Zero-range trimers of two identical ¹⁷⁴Yb bosons and one ²³Na atom

Two identical ¹⁷⁴Yb bosons and one ²³Na atom are at rest in the continuum, with orbital angular momentum L = 0. Units are such that ħ²/2m = 23/174 and 1. The ¹⁷⁴Yb–²³Na pairs alone have zero-range s-wave forces, which act only while the third particle's wave number q is below Λ = 1. The scattering length is a = −30, −100, −1000, ∞, 5000, 100 or 10. Enclose the trimers' energies E = −B.

Bounds and ranges are rounded outwards (lower ends down, upper ends up), with λ rounded up. Percentage excesses and successive ratios come from the printed bounds.

Counting levels. Below the dimer threshold, the number of levels under −B equals the number of eigenvalues above 1 of the Skorniakov–Ter-Martirosian kernel K(q, q′) on 0 < q < Λ (Birman–Schwinger). With k = ħ²/2m, a pair ij and its spectator l have kinetic energy κp² + νq², where κ = kᵢ + kⱼ and ν = kₗ + kᵢkⱼ/κ, and d(q) is the pair's inverse scattering amplitude. Passing a particle k from a pair κ to a pair κ′ contributes w/(π sin φ) times the Legendre function Q₀(z) = artanh(1/z), where sin φ = k/√(κκ′) and w counts the exchanges:
¹⁷⁴Yb–²³Na has κ = 197/174 and ν ≈ 0.2489, so d(q) = √(0.2199q² + (174/197)B) − 1/a;
w = 1 and sin φ ≈ 0.8832 give K ≈ 0.3604 Q₀[((197/174)q² + (197/174)q′² + B)/(2qq′)]/√(d(q) d(q′)).
These decimals are rounded, and everything is calculated from the unrounded κ, ν and sin φ.

Scale invariance. At B = 1/a = 0 and without the cut-off, K multiplies q^(is − 1/2) by 2w sinh(φs)/[s sin 2φ cosh(πs/2)]. At s = 0 and φ ≈ 1.0827 this becomes 2wφ/sin 2φ, which is at most λ = 2.615. It falls to 1 at s₀ ∈ [1.21248, 1.21249], so when every a is infinite there is an Efimov tower, with energy ratios tending to exp(2π/s₀) ≈ 178. Since Q₀ is positive and falls as B grows, Schur's test rules out levels below −B if d(q) ≥ λq√(ν/κ) for all q < Λ. Take a = −100. The worst q is Λ, so B ≤ κ(λΛ√(ν/κ) + 1/a)² − νΛ² ≤ 1.43.

Sharper tests. A trace of K² or K⁴ below 1 also excludes levels. For two-sided bounds, K is interpolated at n Gauss points on each of about 7 panels (more at shallower depths). Analyticity bounds the error in the Hilbert–Schmidt norm by a δ ∝ 3⁻ⁿ, and no eigenvalue moves by more. For the lowest level:
test | B ≥ | B ≤ | its excess over the best lower bound | time
Schur's test | – | 1.43 | 6391% | <0.01 s
tr K² < 1 | – | 0.0249 | 13% | 0.05 s
tr K⁴ < 1 | – | 0.022120 | 0.41% | 0.05 s
n = 7, δ ≈ 0.12 | 0.011 | 0.040 | 82% | 0.08 s
n = 10, δ ≈ 0.0043 | 0.0215 | 0.0226 | 2.6% | 0.07 s
n = 14, δ ≈ 5.3×10⁻⁵ | 0.022022 | 0.022036 | 0.031% | 0.08 s
n = 19, δ ≈ 2.2×10⁻⁷ | 0.02202914 | 0.02202925 | 0.00050% | 0.1 s
At that level K's largest eigenvalues in size are about 1.000, 0.247, 0.075, 0.026 and 0.010; all but the 1 are slack in the traces. As the depth below threshold shrinks, the three highest eigenvalues rise (uncertified; the trace runs over all, unrounded):
depth | first | second | third | tr K²
2 | 0.0549 | 0.00081 | 1.8×10⁻⁵ | 0.003020
0.2 | 0.4108 | 0.0445 | 0.00675 | 0.1708
0.02 | 1.024 | 0.2592 | 0.0800 | 1.122
0.002 | 1.452 | 0.5550 | 0.2298 | 2.484
0.0002 | 1.649 | 0.7803 | 0.3812 | 3.531
2×10⁻⁶ | 1.715 | 0.9051 | 0.5022 | 4.167
2×10⁻⁸ | 1.717 | 0.9087 | 0.5078 | 4.197

The spectrum, with n = 19 (14 for the last column) and up to five levels. Depths are measured from the threshold.
a | threshold B | depths of the levels | any other is shallower than
−30 | 0 | [0.01464, 0.01465] | 2×10⁻¹²
−100 | 0 | [0.02202, 0.02203] | 2×10⁻¹²
−1000 | 0 | [0.02513, 0.02514]; [0.0001090, 0.0001091] | 2×10⁻¹²
∞ | 0 | [0.025484, 0.025486]; [0.00013628, 0.00013629]; [7.6520×10⁻⁷, 7.6524×10⁻⁷]; [4.2976×10⁻⁹, 4.2981×10⁻⁹]; [2.4137×10⁻¹¹, 2.4140×10⁻¹¹] | –
5000 | 4.529×10⁻⁸ | [0.02555, 0.02556]; [0.0001419, 0.0001420]; [1.190×10⁻⁶, 1.191×10⁻⁶]; [3.073×10⁻⁸, 3.074×10⁻⁸] | 5×10⁻¹²
100 | 0.0001132 | [0.02899, 0.02900]; [0.0004060, 0.0004061]; [8.287×10⁻⁶, 8.288×10⁻⁶] | 1×10⁻⁸
10 | 0.01132 | [0.05774, 0.05775]; [0.001269, 0.001270] | 1×10⁻⁶
At a = ∞ successive ratios lie in [186.9, 187.1], [178.0, 178.2], [178.0, 178.1] and [178.0, 178.1], against the limit of about 178. At a = −30, −100 and −1000 the trimer is Borromean, as no pair binds.